Testing the harmonic approximation for a sextic single well

(a) A particle on the line has H = −d²/dx² + V with V = x⁶/4 + x³/2 (ħ²/2m = 1). E₀ is its lowest energy. Let C be the estimate of E₀ from the harmonic approximation at the minimum of V. Prove or refute the claim E₀ ≥ C.
(b) As in (a), with V = 2x⁶ + x³/2.

Bounds are rounded outwards (lower ones down, upper ones up), and in the proof C is rounded towards E₀. Gaps and percentages come from the rounded numbers as printed.

(a) V has its least value −1/4 at x = −1, where its second derivative in x is 9/2. So C = −1/4 + (3/2) = 5/4 = 1.25.

Take ψ = φ = e^(−2x²/3), so that ψ′/φ = −4x/3. Averaging over the normalized φ², x is Gaussian with mean 0 and variance 3/8, so ⟨x²⟩ = 3/8, ⟨x³⟩ = 0 and ⟨x⁶⟩ = 405/512. Then
  kinetic = ⟨16x²/9⟩ = 2/3
  potential = ⟨x⁶/4 + x³/2⟩ = 405/2048
and E₀ ≤ 2/3 + 405/2048 = 5311/6144 < 0.865. That is less than C, so the claim is false.

A valid lower bound. For real W(x), integrating ‖ψ′ + Wψ‖² by parts gives H = A†A + U, with A = d/dx + W and U = V + W′ − W². As A†A ≥ 0, E₀ ≥ inf U, and a number lies under U if the difference can be written with no negative term. With W = kx³ + bx + a, U = (1/4 − k²)x⁶ − 2bkx⁴ + (1/2 − 2ak)x³ + (3k − b²)x² − 2abx + b − a², and inf U is largest near a = 0.213, b = 0.668 and k = 0.279. For W = x³/4 + 5x/8 + 3/16,
  W′ = 3x²/4 + 5/8 and W² = x⁶/16 + 5x⁴/16 + 3x³/32 + 25x²/64 + 15x/64 + 9/256
  U = 3x⁶/16 − 5x⁴/16 + 13x³/32 + 23x²/64 − 15x/64 + 151/256
  U − 11/20 = (x − 1/4)²[(x + 5/4)²[(3/16)(x − 1)² + 451/3712] + (27/464)(x + 31/48)²] + (1/2048)(x + 23/8)² + 2697/655360 ≥ 0
so E₀ ≥ 11/20 = 0.55.

So 0.550 ≤ E₀ ≤ 0.865, a gap of 32% of the zero-point energy (0.995). Numerically (uncertified) E₀ ≈ 0.7446. On the same scale the lower bound misses it by 20%, and the upper by 12%. C = 1.25 lies above the numerical E₀ by 51% of that scale.

(b) V has its least value −1/32 at x = −1/2, where its second derivative in x is 9/4. So C = −1/32 + √(9/8) = 3√2/4 − 1/32 < 1.030.

With W = bx³ + ax, U = (2 − b²)x⁶ − 2abx⁴ + x³/2 + (3b − a²)x² + a, and inf U is largest near a = 1.16 and b = 0.820. For W = 7x³/8 + 9x/8,
  W′ = 21x²/8 + 9/8 and W² = 49x⁶/64 + 63x⁴/32 + 81x²/64
  U = 79x⁶/64 − 63x⁴/32 + x³/2 + 87x²/64 + 9/8
  U − 9/8 = 79x⁶/64 − 63x⁴/32 + x³/2 + 87x²/64 = (79/64)x²(x + 1)²(x − 1)² + (1/2)x²(x + 1/2)² ≥ 0
so E₀ ≥ 9/8 = 1.125. That exceeds C, so the claim is true here.

Upper bound. The mean energy of any trial state is at least E₀. Take ψ = φ = e^(−x²), so that ψ′/φ = −2x. Averaging over the normalized φ², x is Gaussian with mean 0 and variance 1/4, so ⟨x²⟩ = 1/4, ⟨x³⟩ = 0 and ⟨x⁶⟩ = 15/64. Then
  kinetic = ⟨4x²⟩ = 1
  potential = ⟨2x⁶ + x³/2⟩ = 15/32
and E₀ ≤ 1 + 15/32 = 47/32 < 1.469.

So 1.125 ≤ E₀ ≤ 1.469, a gap of 25% of the zero-point energy (1.38). Numerically (uncertified) E₀ ≈ 1.3536. On the same scale the lower bound misses it by 17%, and the upper by 8.4%. C ≈ 1.0294 lies below the numerical E₀ by 23% of that scale.